Frustrating spins 1/2 on a butterfly with four outer sites

All 8 sites have spin s = 1/2. H = Σ J Sᵢ·Sⱼ over 13 bonds:
J = 2 on 1–5, 1–6, 2–7, 2–8
J = 1 on 1–3, 1–4, 2–3, 2–4
J = x on 1–2, 3–5, 3–7, 4–6, 4–8
As x rises from 0, bound the first point x* at which the ground state's total spin changes.

Bounds are rounded outwards (lower ones down, upper ones up), and the intercepts and slopes of the states' lines are rounded up. Percentages come from the printed bounds.

Write H = A + xB. For x ≤ 0, Lieb–Mattis applies to the sublattices {1,2} and {3…8}, of spins 2×1/2 = 1 and 6×1/2 = 3, so S = 2. Let E be the lowest energy with S = 2, and F that of the other 4 sectors. Certified diagonalization (<0.1 s) gives, at x = 0:
S | multiplets | energy ≥ | slope ⟨B⟩ ≤
0 | 14 | −4.001 | −0.083
1 | 28 | −4.337 | 0.273
2 | 20 | −4.687 | 1.018
3 | 7 | −1.001 | 1.251
4 | 1 | 2.999 | 1.251

Split B into solvable pieces, with S(…) summing spins:
  S₃·S(5,7) ≥ −(1/2)×(1 + 1) = −1; likewise S₄·S(6,8)
  S₁·S₂ ≥ −(1/2)×(1/2 + 1) = −0.75
So B ≥ −2×1 − 0.75 = −2.75. By Weyl, F ≥ −4.337 − 2.75x while E's state at x = 0 gives E ≤ −4.686 + 1.018x, so x* ≥ 0.349/3.768 ≥ 0.0926.

E and F are concave, so they lie above their chords and below their states' lines ⟨A⟩ + x⟨B⟩. The spin holds while one of E's lines is under F's chords, and has changed once one of F's lines is under E's chords. A coarse scan first finds the spin changed at x = 0.5, so start there.
x = 0.5: E ≥ −4.199 with line −4.664 + 0.933x, and F ≥ −4.243 (S = 1) with line −4.287 + 0.089x.
  −4.664 + 0.933x minus F's chord is −0.327 at 0 and 0.0455 at 0.5, so x* ≥ 0.5×0.327/0.3725 ≥ 0.438.
  −4.287 + 0.089x minus E's chord is 0.4 at 0 and −0.0435 at 0.5, so x* ≤ 0.5×0.4/0.4435 ≤ 0.451.
x = 0.445: E ≥ −4.2497 with line −4.6693 + 0.9432x, and F ≥ −4.2484 (S = 1) with line −4.2986 + 0.113x.
  [0, 0.445] is safe: at worst, at 0.445, −4.2495 < −4.2484.
  −4.6693 + 0.9432x minus F's chord is −0.001176 at 0.445 and 0.0453 at 0.5, so x* ≥ 0.445 + 0.055×0.001176/0.046476 ≥ 0.4463.
  −4.2986 + 0.113x minus E's chord is 0.001385 at 0.445 and −0.0431 at 0.5, so x* ≤ 0.445 + 0.055×0.001385/0.044485 ≤ 0.4468.

So 0.4463 ≤ x* ≤ 0.4468. The width is 0.11% of the lower end, and Weyl's bound reached 21% of that end. To first order in x, S = 1 would cross at (−4.337 + 4.687)/(1.018 − 0.273) ≈ 0.470. Classical spins start to cant near 0.438. Further diagonalization finds a ground state with S = 1 at x = 0.448 and 0.5; S = 0 at x = 1, 1.5, 2, 3, 5 and 10.